A sum of squares for a Heisenberg magnet on a graph of nine sites and nine bonds

Site i has spin sᵢ and spin vector Sᵢ (ħ = 1). Enclose the lowest eigenvalue E₀ of
  (a) H = S₁·S₂ + S₂·S₃ + S₂·S₄ + S₄·S₅ + S₄·S₆ + S₅·S₇ + S₆·S₈ + S₇·S₉ + S₈·S₉, with all spins 1/2
  (b) H = 2S₁·S₂ + 2S₂·S₃ + 2S₂·S₄ + S₄·S₅ + S₄·S₆ + S₅·S₇ + S₆·S₈ + 2S₇·S₉ + 2S₈·S₉, with all spins 1/2

Bounds are rounded outwards (lower ones down, upper ones up). Percentages come from the rounded numbers as printed.

(a) The aim is to write the energy as a constant plus squares A†A, whose means cannot be negative. Write [i j] for 4Sᵢ·Sⱼ. For spins ½, [i j]² = 3 − 2[i j] and [i j][j k] + [j k][i j] = 2[i k]. H is unchanged by the site permutations (1 3) and (5 6)(7 8). Average the ground state over the group that these generate, and write ≃ between operators that then have equal means. Let K = 4H ≃ 2[1 2] + [2 4] + 2[4 5] + 2[5 7] + 2[7 9], and take
  A₁ = 4 + [6 8] + [8 9]
    A₁² = 22 + 6[6 8] + 6[8 9] + 2[6 9] ≃ 22 + 6[5 7] + 6[7 9] + 2[5 9]
  A₂ = 11 + 3[1 2] + 3[2 3] + [2 4]
    A₂² = 178 + 48[1 2] + 48[2 3] + 20[2 4] + 18[1 3] + 6[1 4] + 6[3 4] ≃ 178 + 96[1 2] + 20[2 4] + 18[1 3] + 12[1 4]
  A₃ = 8 + [2 4] + 2[4 5] + 2[4 6]
    A₃² = 91 + 14[2 4] + 24[4 5] + 24[4 6] + 4[2 5] + 4[2 6] + 8[5 6] ≃ 91 + 14[2 4] + 48[4 5] + 8[2 5] + 8[5 6]
Let W = 16A₁² + A₂² + 2A₃², and compare it with the energy term by term:
operator | coefficient in W | in 48K
[1 2] | 96 | 96
[2 4] | 20 + 2·14 = 48 | 48
[4 5] | 2·48 = 96 | 96
[5 7] | 16·6 = 96 | 96
[7 9] | 16·6 = 96 | 96
[5 9] | 16·2 = 32 | 0
[1 3] | 18 | 0
[1 4] | 12 | 0
[2 5] | 2·8 = 16 | 0
[5 6] | 2·8 = 16 | 0
1 | 16·22 + 178 + 2·91 = 712 | 0
So 48K ≃ W − 712 − 32[5 9] − 18[1 3] − 12[1 4] − 16[2 5] − 16[5 6]. As ⟨W⟩ ≥ 0 and each bracket is −3 or 1, 4E₀ ≥ (−712 − 32 − 18 − 12 − 16 − 16)/48 = −403/24 ≥ −16.7917.

For an upper bound, take a + b − c − d, where a = (1,2)(4,5)(6,8)(7,9), b = (1,2)(4,6)(5,7)(8,9), c = (2,3)(4,5)(6,8)(7,9), d = (2,3)(4,6)(5,7)(8,9) are products of singlets (↑↓ − ↓↑)/√2, with the free spin up. Between two of them, Sᵢ·Sⱼ is −3/4 or 3/4 times the overlap if their bonds link i to j in an odd or even number of steps, and otherwise 0. So
  ⟨a|H|a⟩ = (3/4)(−1 − 1 − 1 − 1) = −3
  ⟨a|b⟩ = 1/4, ⟨a|H|b⟩ = (3/16)(−1 − 1 − 1 − 1 − 1 − 1 − 1) = −21/16
  ⟨a|c⟩ = −1/2, ⟨a|H|c⟩ = (−3/8)(−1 − 1 − 1 − 1 − 1) = 15/8
  ⟨a|d⟩ = −1/8, ⟨a|H|d⟩ = (−3/32)(−1 − 1 − 1 − 1 − 1 − 1 − 1 − 1) = 3/4
  ⟨b|H|b⟩ = (3/4)(−1 − 1 − 1 − 1) = −3
  ⟨b|c⟩ = −1/8, ⟨b|H|c⟩ = (−3/32)(−1 − 1 − 1 − 1 − 1 − 1 − 1 − 1) = 3/4
  ⟨b|d⟩ = −1/2, ⟨b|H|d⟩ = (−3/8)(−1 − 1 − 1 − 1 − 1) = 15/8
  ⟨c|H|c⟩ = (3/4)(−1 − 1 − 1 − 1) = −3
  ⟨c|d⟩ = 1/4, ⟨c|H|d⟩ = (3/16)(−1 − 1 − 1 − 1 − 1 − 1 − 1) = −21/16
  ⟨d|H|d⟩ = (3/4)(−1 − 1 − 1 − 1) = −3
and ⟨H⟩ = [−3 + 2·(−21/16) − 2·(15/8) − 2·(3/4) − 3 − 2·(3/4) − 2·(15/8) − 3 + 2·(−21/16) − 3]/[1 + 2·(1/4) − 2·(−1/2) − 2·(−1/8) + 1 − 2·(−1/8) − 2·(−1/2) + 1 + 2·(1/4) + 1] = −37/10 = −3.7.

Hence −4.1980 ≤ E₀ ≤ −3.7, a gap of 13% of the trial energy's depth below the spectrum's mean (at 0). Numerically (uncertified) E₀ ≈ −3.9026, so the lower bound has 59% of the slack.

(b) Average as before. Let K = 4H ≃ 4[1 2] + 2[2 4] + 2[4 5] + 2[5 7] + 4[7 9], and take
  A₁ = 8 + 2[1 2] + 2[2 3] + [2 4]
    A₁² = 91 + 24[1 2] + 24[2 3] + 14[2 4] + 8[1 3] + 4[1 4] + 4[3 4] ≃ 91 + 48[1 2] + 14[2 4] + 8[1 3] + 8[1 4]
  A₂ = 4 + [7 9] + [8 9]
    A₂² = 22 + 6[7 9] + 6[8 9] + 2[7 8] ≃ 22 + 12[7 9] + 2[7 8]
  A₃ = 4 + [5 7] + [7 9]
    A₃² = 22 + 6[5 7] + 6[7 9] + 2[5 9]
  A₄ = 12 + 2[2 4] + 3[4 5] + 2[4 6]
    A₄² = 195 + 40[2 4] + 54[4 5] + 40[4 6] + 12[2 5] + 8[2 6] + 12[5 6] ≃ 195 + 40[2 4] + 94[4 5] + 20[2 5] + 12[5 6]
Let W = 4A₁² + 8A₂² + 16A₃² + A₄²:
operator | in W | in 48K
[1 2] | 4·48 = 192 | 192
[2 4] | 4·14 + 40 = 96 | 96
[4 5] | 94 | 96
[5 7] | 16·6 = 96 | 96
[7 9] | 8·12 + 16·6 = 192 | 192
[1 3] | 4·8 = 32 | 0
[1 4] | 4·8 = 32 | 0
[7 8] | 8·2 = 16 | 0
[5 9] | 16·2 = 32 | 0
[2 5] | 20 | 0
[5 6] | 12 | 0
1 | 4·91 + 8·22 + 16·22 + 195 = 1087 | 0
So 48K ≃ W − 1087 + 2[4 5] − 32[1 3] − 32[1 4] − 16[7 8] − 32[5 9] − 20[2 5] − 12[5 6]. Thus 4E₀ ≥ (−1087 − 6 − 32 − 32 − 16 − 32 − 20 − 12)/48 = −1237/48 ≥ −25.7709.

For an upper bound, take a + b − c − d, where a = (1,2)(4,5)(6,8)(7,9), b = (1,2)(4,6)(5,7)(8,9), c = (2,3)(4,5)(6,8)(7,9), d = (2,3)(4,6)(5,7)(8,9). So
  ⟨a|H|a⟩ = (3/4)(−2 − 1 − 1 − 2) = −9/2
  ⟨a|b⟩ = 1/4, ⟨a|H|b⟩ = (3/16)(−2 − 1 − 1 − 1 − 1 − 2 − 2) = −15/8
  ⟨a|c⟩ = −1/2, ⟨a|H|c⟩ = (−3/8)(−2 − 2 − 1 − 1 − 2) = 3
  ⟨a|d⟩ = −1/8, ⟨a|H|d⟩ = (−3/32)(−2 − 2 − 1 − 1 − 1 − 1 − 2 − 2) = 9/8
  ⟨b|H|b⟩ = (3/4)(−2 − 1 − 1 − 2) = −9/2
  ⟨b|c⟩ = −1/8, ⟨b|H|c⟩ = (−3/32)(−2 − 2 − 1 − 1 − 1 − 1 − 2 − 2) = 9/8
  ⟨b|d⟩ = −1/2, ⟨b|H|d⟩ = (−3/8)(−2 − 2 − 1 − 1 − 2) = 3
  ⟨c|H|c⟩ = (3/4)(−2 − 1 − 1 − 2) = −9/2
  ⟨c|d⟩ = 1/4, ⟨c|H|d⟩ = (3/16)(−2 − 1 − 1 − 1 − 1 − 2 − 2) = −15/8
  ⟨d|H|d⟩ = (3/4)(−2 − 1 − 1 − 2) = −9/2
and ⟨H⟩ = [−9/2 + 2·(−15/8) − 2·3 − 2·(9/8) − 9/2 − 2·(9/8) − 2·3 − 9/2 + 2·(−15/8) − 9/2]/[1 + 2·(1/4) − 2·(−1/2) − 2·(−1/8) + 1 − 2·(−1/8) − 2·(−1/2) + 1 + 2·(1/4) + 1] = −28/5 = −5.6.

Hence −6.4428 ≤ E₀ ≤ −5.6, a gap of 15% of the trial energy's depth below the spectrum's mean (at 0). Numerically E₀ ≈ −6.0333, so the upper bound has 51% of the slack.